Bounds on the lowest ²E′ and ⁴A₂′ levels of three electrons on charges 1/2, 3/2, 3/2 and 3/2 (centred triangle, R = 1.5 bohr)

Three electrons move in the continuum around fixed point charges: X(2), X(3) and X(4) form an equilateral triangle, at a distance R from X(1) at its centre, where R = 1.5. In atomic units Ĥ = h₁ + h₂ + h₃ + 1/r₁₂ + 1/r₁₃ + 1/r₂₃, with h = −∇²/2 − (1/2)/r_X(1) − (3/2)/r_X(2) − (3/2)/r_X(3) − (3/2)/r_X(4). Energies omit the Coulomb energy among the centres, 3·(3/4)/1.5 + 3·(9/4)/2.598 ≈ 4.098. The point group is D3h, with X(1) at (0, 0, 0), X(2) at (1.50, 0, 0), X(3) at (−0.75, 1.30, 0) and X(4) at (−0.75, −1.30, 0). In each of the sectors ²E′ (transforming like x) and ⁴A₂′ (transforming like y(3x² − y²)), the levels are E₀ ≤ E₁ ≤ …, with each multiplet counted once. Enclose E₀.

Bounds are rounded outwards (lower ones and ρ down, upper ones up). Percentage gaps come from the printed numbers.

The simplest bound unites the centres. With the hydrogen-like g_A = −∇²/2 − 5/r_A, h = (1/10)g_X(1) + (3/10)g_X(2) + (3/10)g_X(3) + (3/10)g_X(4), so dropping the repulsion and filling each g's shells gives at least −28.125 for doublets (1s² 2s) and −18.75 for quartets (1s 2s 2p). The states of h below −0.61 are counted by the eigenvalues above 1 of its Birman–Schwinger kernel. Expanding that in 1540 Sturmians, with a bound on the rest, shows that eigenvalue number 29 is at most 0.972, so there are only 28: 6×a₁′ + 6×e′ + 3×a₂″ + 3×e″ + a₂′. Gaussian orbitals |i⟩ approximate those, and 2×a₁′ + e′ + e″ more allow for correlation. Bounds on their residuals prove h ≥ Σ eᵢ|i⟩⟨i| − 0.61(1 − P), where P projects on all 34. These are the main ones used below, with their radius about the centre of charge, their mean inverse distance from each kind of centre (which shows where they sit) and their e:

orbital | √⟨r²⟩ | ⟨1/r_X(1)⟩ | ⟨1/r_X(2)⟩ | e
1a₁′ | 1.44 | 0.96 | 0.75 | −2.9534
1e′ | 1.76 | 0.66 | 0.82 | −2.4703
1a₂″ | 2.07 | 0.60 | 0.48 | −1.6640
2a₁′ | 2.19 | 0.85 | 0.58 | −1.5436
2e′ | 2.4 | 0.50 | 0.49 | −1.4005
3e′ | 3.6 | 0.37 | 0.36 | −1.0829

Without repulsion a configuration has its bare energy, the sum of its e. Bazley's projection restores part of the repulsion: by Cauchy–Schwarz, 1/r₁₂ is at least the operator that is (Q r₁₂ Q)⁻¹ on a set Q of orbital pairs and 0 elsewhere. One use of it is to split Ĥ into pairs, as half the sum of hᵢ + hⱼ + 2/rᵢⱼ. Each term is then above −4.586 (³E′) as a triplet and −4.812 (¹A₁′) as a singlet. That gives (3/4)(−4.586 − 4.812) ≥ −7.049 for doublets, which have on average 3/2 pairs of each kind, and (3/2)(−4.586) ≥ −6.879 for quartets, whose three pairs are all triplets. With the three projected repulsions kept together, a state with an electron outside P is only known to lie above the other two electrons' bound plus that electron's −0.61. That is a ceiling on the bounds, at −5.315 − 0.61 = −5.925 for doublets and −4.996 − 0.61 = −5.606 for quartets. With all pairs in Q, the sectors with the lowest bounds are:

sector | lowest configuration | bare | configurations | E₀ ≥
²E′ | (1a₁′)² 1e′ | −2.9534 − 2.9534 − 2.4703 = −8.3771 | 2278 | −6.854
²A₂′ | 1a₁′ (1e′)² | −2.9534 − 2.4703 − 2.4703 = −7.8940 | 1050 | −6.273
²A₁′ | 1a₁′ (1e′)² | −2.9534 − 2.4703 − 2.4703 = −7.8940 | 1225 | −6.259
²A₂″ | (1a₁′)² 1a₂″ | −2.9534 − 2.9534 − 1.6640 = −7.5708 | 1118 | −6.127
²E″ | 1a₁′ 1e′ 1a₂″ | −2.9534 − 2.4703 − 1.6640 = −7.0877 | 2089 | ceiling
⁴A₂′ | 1a₁′ (1e′)² | −2.9534 − 2.4703 − 2.4703 = −7.8940 | 523 | −6.656
⁴E″ | 1a₁′ 1e′ 1a₂″ | −2.9534 − 2.4703 − 1.6640 = −7.0877 | 982 | −5.840
⁴E′ | 1a₁′ 1e′ 2a₁′ | −2.9534 − 2.4703 − 1.5436 = −6.9673 | 1009 | −5.739
⁴A₁′ | 1a₁′ 1e′ 2e′ | −2.9534 − 2.4703 − 1.4005 = −6.8242 | 495 | −5.691
⁴A₁″ | (1e′)² 1a₂″ | −2.4703 − 2.4703 − 1.6640 = −6.6046 | 478 | ceiling

The next bare energies in ²E′ are 1a₁′ (1e′)² at −7.8940, (1e′)³ at −7.4109 and (1a₁′)² 2e′ at −7.3073. The next bare energies in ⁴A₂′ are 1a₁′ 1e′ 2e′ at −6.8242, 1a₁′ 1e′ 3e′ at −6.5066 and (1e′)² 2a₁′ at −6.4842. With Q limited to pairs of the lowest orbitals (39 s in all), the ceiling and the first two levels' bounds are:

orbitals | ²E′ ceiling | E₀ ≥ | E₁ ≥ | ⁴A₂′ ceiling | E₀ ≥ | E₁ ≥
3 | −5.960 | −6.921 | −6.750 | −5.631 | −6.714 | −6.422
4 | −5.957 | −6.919 | −6.748 | −5.631 | −6.714 | −6.422
5 | −5.942 | −6.901 | −6.732 | −5.620 | −6.699 | −6.410
8 | −5.939 | −6.887 | −6.427 | −5.616 | −6.683 | −6.089
13 | −5.936 | −6.875 | −6.411 | −5.611 | −6.671 | −5.782
18 | −5.933 | −6.871 | −6.406 | −5.610 | −6.667 | −5.738
28 | −5.932 | −6.866 | −6.400 | −5.609 | −6.664 | −5.619
31 | −5.928 | −6.859 | −6.386 | −5.606 | −6.657 | −5.615
34 | −5.925 | −6.854 | −6.380 | −5.606 | −6.656 | −5.613

For a normalized ψ of K symmetrized correlated Gaussians, λ = ⟨Ĥ⟩ is an upper bound and r = (Ĥ − λ)ψ is the residual. If λ < ρ ≤ E₁, then (Ĥ − E₀)(Ĥ − ρ) ≥ 0, which gives Temple's E₀ ≥ λ − ‖r‖²/(ρ − λ). Even with half its kinetic energy, h is certified to stay above −4.3. So with T the electrons' kinetic energy and any s > 0, Ĥ + c ≥ (T + s)/2 for c = 12.9 + s/2. Dividing the product by Ĥ + c discounts the residual's short wavelengths, and gives the weighted bound E₀ ≥ λ − μ(ρ + c)/(ρ − λ) for a certified μ ≥ 2⟨r|(T + s)⁻¹|r⟩. Both norms are rounded up far enough to cover the rounding of λ.

²E′ has ρ = −6.38, s = 2 and c = 13.9:

K | λ | ‖r‖² | μ | Temple's bound | weighted bound | seconds
1 | −6.475 | 4.20 | 0.468 | −50.7 | −43.521 | 0.3
2 | −6.612 | 4.23 | 0.318 | −24.9 | −16.920 | 0.4
4 | −6.731 | 3.09 | 0.131 | −15.54 | −9.538 | 0.9
8 | −6.772 | 2.65 | 0.0716 | −13.54 | −8.146 | 2.3
16 | −6.800 | 1.75 | 0.0285 | −10.97 | −7.311 | 6.1
32 | −6.811 | 1.03 | 0.00914 | −9.21 | −6.971 | 20
64 | −6.8141 | 0.618 | 0.00292 | −8.24 | −6.8647 | 80

In the last row ρ − λ = 0.4341, so the weighted bound subtracts 0.00292·7.52/0.4341 ≤ 0.0506.

⁴A₂′ has ρ = −5.613, s = 2 and c = 13.9:

K | λ | ‖r‖² | μ | Temple's bound | weighted bound | seconds
1 | −6.389 | 5.23 | 0.416 | −13.13 | −10.832 | 0.3
2 | −6.572 | 4.16 | 0.123 | −10.91 | −7.635 | 0.5
4 | −6.609 | 2.71 | 0.0473 | −9.33 | −7.003 | 1
8 | −6.627 | 1.29 | 0.0127 | −7.90 | −6.731 | 2.7
16 | −6.6327 | 0.793 | 0.00378 | −7.411 | −6.6635 | 7.6
32 | −6.63400 | 0.524 | 0.000961 | −7.148 | −6.64181 | 26
64 | −6.63434 | 0.190 | 0.000186 | −6.821 | −6.63585 | 92

In the last row ρ − λ = 1.02134, so the weighted bound subtracts 0.000186·8.287/1.02134 ≤ 0.00151.

Here are the lower bounds together. In brackets is each one's gap to the best upper bound, relative to the ionization energy (the ion's ground energy, from a separate trial function, less this level's upper bound: −5.296 + 6.814 = 1.518 for ²E′) and the mean electron repulsion (1.205 for ⁴A₂′).

method | ²E′ | ⁴A₂′
united centres | −28.125 (1404%) | −18.75 (1005%)
bare | −8.3771 (103%) | −7.8940 (105%)
pairs | −7.049 (15%) | −6.879 (20%)
Bazley, 34 orbitals | −6.854 (2.6%) | −6.656 (1.8%)
Temple | −8.24 (94%) | −6.821 (15%)
weighted | −6.8647 (3.3%) | −6.63585 (0.13%)
E₀ ∈ | [−6.854, −6.8141] | [−6.63585, −6.63434]

⁴A₂′ − ²E′ is in [0.17825, 0.21966], and the first row whose bound on ⁴A₂′ proves that order is "Bazley, 34 orbitals". Adding at least 4.098 for the centres puts ²E′ above −2.756, at least 0.619 above separated centres with one 1s electron on a charge 3/2, one 1s electron on another charge 3/2 and one 1s electron on another charge 3/2 (−9/8 − 9/8 − 9/8 = −3.375). Adding at least 4.098 for the centres puts ⁴A₂′ above −2.538, at least 0.837 above separated centres with one 1s electron on a charge 3/2, one 1s electron on another charge 3/2 and one 1s electron on another charge 3/2. The lowest doublet is ²E′, as the same methods give ²A₂′ ≥ −6.273, ²A₁′ ≥ −6.259, ²A₂″ ≥ −6.127 and at least −5.925 in every other sector. The lowest quartet is ⁴A₂′, as the same methods give ⁴E″ ≥ −5.840, ⁴E′ ≥ −5.739, ⁴A₁′ ≥ −5.691 and at least −5.606 in every other sector. The last trial functions have these means, which are not bounds (Σ runs over the electrons or their pairs, and equivalent centres are averaged):

state | kinetic energy | r₁₂ | Σ1/rᵢⱼ | Σ1/r_X(1) | Σ1/r_X(2)
²E′ | 3.265 | 2.55 | 1.375 | 2.271 | 2.293
⁴A₂′ | 3.836 | 2.74 | 1.205 | 2.103 | 2.361